Josephson-coupled rotors on a graph of six sites and seven bonds

Each site has an angle θᵢ of period 2π, with Lᵢ = −i∂/∂θᵢ and θᵢⱼ = θᵢ − θⱼ. Enclose the lowest eigenvalue E₀ of
  H = L₁² + L₂² + L₃² + L₄² + 3L₅² + 3L₆² − 16 cos θ₁₂ − 30 cos θ₁₃ − 16 cos θ₂₃ − 12 cos θ₂₄ − 30 cos θ₃₄ − 30 cos θ₄₅ − 30 cos θ₄₆

Bounds are rounded outwards (lower ones down, upper ones up). Percentages come from the rounded numbers as printed.

For positive ψ, the least value of Hψ/ψ is a lower bound (Barta). Take ln ψ = cos θ₁₂ + 2 cos θ₁₃ + cos θ₂₃ + (1/2) cos θ₂₄ + (3/2) cos θ₃₄ + (3/2) cos θ₄₅ + (3/2) cos θ₄₆. With aᵢⱼ for its coefficients and sᵢ = Σⱼ aᵢⱼ, Lᵢ²ψ/ψ = Σⱼ aᵢⱼ cos θᵢⱼ − (Σⱼ aᵢⱼ sin θᵢⱼ)², and by Cauchy–Schwarz the square is at most sᵢΣⱼ aᵢⱼ sin²θᵢⱼ. The sites have s = 3, 5/2, 9/2, 5, 3/2, 3/2. For H = Σ CᵢLᵢ² − Σ Jᵢⱼ cos θᵢⱼ, a bond with cosine c then contributes at least −aᵢⱼ(Cᵢsᵢ + Cⱼsⱼ)(1 − c²) − [Jᵢⱼ − aᵢⱼ(Cᵢ + Cⱼ)]c:
  1–2: −(11/2)(1 − c²) − 14c ≥ −14, at c = 1
  1–3: −15(1 − c²) − 26c ≥ −394/15, at c = 13/15
  2–3: −7(1 − c²) − 14c ≥ −14, at c = 1
  2–4: −(15/4)(1 − c²) − 11c ≥ −11, at c = 1
  3–4: −(57/4)(1 − c²) − 27c ≥ −2055/76, at c = 18/19
  4–5, 4–6: −(57/4)(1 − c²) − 24c ≥ −1851/76, at c = 16/19
Adding the minima, E₀ ≥ −8461/60 ≥ −141.0167.

For an upper bound, take cos¹²(θ₁₂/2) cos¹⁴(θ₁₃/2) cos¹²(θ₃₄/2) cos⁶(θ₄₅/2) cos⁶(θ₄₆/2). These bonds form a tree, so their angles are independent. A power n has ⟨cos θ⟩ = n/(n + 1), and adds n²/(8n − 4) to ⟨L²⟩ at each end. A bond outside the tree has the product of these means along its path, as the sines average to 0. So ⟨H⟩ = 2·(36/23) + 2·(49/27) + 2·(36/23) + 4·(9/11) + 4·(9/11) − 16·(12/13) − 30·(14/15) − 16·(12/13)·(14/15) − 12·(12/13)·(14/15)·(12/13) − 30·(12/13) − 30·(6/7) − 30·(6/7) ≤ −128.7819.

Hence −141.0167 ≤ E₀ ≤ −128.7819, a gap of 35% of the trial energy's height above the classical minimum (164 − 128.7819 = 35.2181).